One electron on the bare nuclei of C₂H₃F (SMILES C=CF)

The 6 nuclei of C₂H₃F are fixed by this idealized Z-matrix, in bohr and degrees:
C1
C2 C1 2.5
F3 C2 2.55 C1 121
H4 C1 2.05 C2 120 F3 0
H5 C1 2.05 C2 121 F3 180
H6 C2 2.05 C1 127 H4 180
One nonrelativistic electron in ℝ³ has H = −½Δ − Σ Zᵢ/rᵢ in atomic units. We enclose the deepest levels of this ion, C₂H₃F²³⁺.

Bounds are rounded outwards (lower ones down, upper ones up). Percentages come from the printed numbers.

Near a nucleus Z, the other 5 attract by Φ + U₁ + U₂ + …, where the multipole Uₗ has the angular mean square (Mₗrˡ)²/(2l+1), so M₁ is the field. Its 1s level should be near e = −Z²/2 − Φ. Distances are shown rounded, but all sums use them unrounded.
C1: Φ = 6/2.5 + 9/4.40 + 2×1/2.05 + 1/4.08 ≈ 5.669, so e ≈ −23.669. The fields, 0.96 from C2, 0.47 from F3, 0.24 from H4, 0.24 from H5 and 1 more, combine to M₁ = 1.20; M₂ = 0.474 and M₃ = 0.225.
C2: Φ = 6/2.5 + 9/2.55 + 1/3.95 + 1/3.97 + 1/2.05 ≈ 6.923, so e ≈ −24.923. The fields, 1.4 from F3, 0.96 from C1, 0.24 from H6, 0.064 from H4 and 1 more, combine to M₁ = 1.02; M₂ = 0.633 and M₃ = 0.343.
F3: Φ = 6/4.40 + 6/2.55 + 1/4.86 + 1/6.27 + 1/3.82 ≈ 4.345, so e ≈ −44.845. The fields, 0.92 from C2, 0.31 from C1, 0.068 from H6, 0.042 from H4 and 1 more, combine to M₁ = 1.31; M₂ = 0.425 and M₃ = 0.150.

Cutting space into disjoint balls and their exterior, with Neumann conditions, lowers every level. For a nucleus alone in a ball of radius d, the slopes of hydrogen's regular s and p solutions at Zd give floors, in units of Z²: F (d = 1.2) has its first two levels above −0.501×81 and −0.136×81; C (d = 0.9) has its first two levels above −0.504×36 and −0.183×36; H (d = 0.6) has no level under −2.557. In F3's ball the others attract by at most Σ Z/(distance − 1.2) ≈ 6/3.20 + 6/1.35 + 1/3.66 + 1/5.07 + 1/2.62, which rounds up to 7.2. The exterior's potential is harmonic, so it is lowest on some ball's surface. For each ball, here are that attraction, the floors under its first two levels, and the floor under the potential on its surface.
ball | others | first | second | surface
C1 | 8.4 | −26.6 | −15.0 | −15.1
C2 | 10.8 | −29.0 | −17.4 | −17.5
F3 | 7.2 | −47.8 | −18.3 | −14.7
H6 (the worst H) | 9.1 | −11.7 | – | −10.8
So at most 3 levels lie under ρ = −18.3, set by F3's second level, and the ground energy is at least −47.8, against −288 for the united atom.

With that count, Temple's lower bound lies about σ²/(−18.3 − e) under the energy of a trial function with variance σ². A plain 1s has σ² ≈ M₁²/Z² + 9M₂²/2Z⁴ + 45M₃²/Z⁶. The factor 1 + Σ Uₗ(1/(lZ²) + r/((l+1)Z)), over l ≤ L, cancels those multipoles and gains about 9M₁²/4Z⁴ + 15M₂²/2Z⁶ + 525M₃²/8Z⁸.
C1: σ² ≈ 1.20²/36 + 0.474²/288 + 0.225²/1037 ≈ 0.041, and with every remainder bounded it is at most 0.041, costing 0.041/5.37 = 0.0076. Polarizing gains 0.0025 + 3.6×10⁻⁵ + 2.0×10⁻⁶, and leaves σ² ≤ 0.0012, 0.00016, 8.1×10⁻⁵ for L = 1, 2, 3.
C2: σ² ≈ 1.02²/36 + 0.633²/288 + 0.343²/1037 ≈ 0.030, and with every remainder bounded it is at most 0.031, costing 0.031/6.62 = 0.0047. Polarizing gains 0.0018 + 6.4×10⁻⁵ + 4.6×10⁻⁶, and leaves σ² ≤ 0.0017, 0.00021, 5.5×10⁻⁵ for L = 1, 2, 3.
F3: σ² ≈ 1.31²/81 + 0.425²/1458 + 0.150²/11810 ≈ 0.021, and with every remainder bounded it is at most 0.022, costing 0.022/26.5 = 0.00083. Polarizing gains 0.00059 + 2.5×10⁻⁶ + 3.4×10⁻⁸, and leaves σ² ≤ 0.00016, 5.3×10⁻⁶, 2.9×10⁻⁶ for L = 1, 2, 3.

Lehmann's method treats the 3 functions together: if (H−λ)(H−ρ) is negative on the span of m of them, m levels lie between λ and ρ. Terms between sites are bounded by Cauchy–Schwarz. This and Ritz's upper bounds take 0.2 s of interval arithmetic. The table has each level's enclosure without polarization, its widths before rounding as L grows, and the best enclosure.
level | near | L=0 | widths at L=1, 2, 3 | best | width/Φ
1 | F3 | [−44.84589, −44.84508] | 6×10⁻⁶, 2×10⁻⁷, 9×10⁻⁸ | [−44.84567657, −44.84567646] | 3×10⁻⁶%
2 | C2 | [−24.9274, −24.9227] | 0.0003, 3×10⁻⁵, 1×10⁻⁵ | [−24.924600, −24.924589] | 0.0002%
3 | C1 | [−23.6762, −23.6685] | 0.0002, 3×10⁻⁵, 2×10⁻⁵ | [−23.67107, −23.67104] | 0.0005%

The C levels spread over at least 1.25, from C2 up to C1. To more digits C1's e is in [−23.6685057, −23.6685056], so level 3 lies between 0.00253 and 0.00257 below it. The balls' −47.8 was 6.6% too low.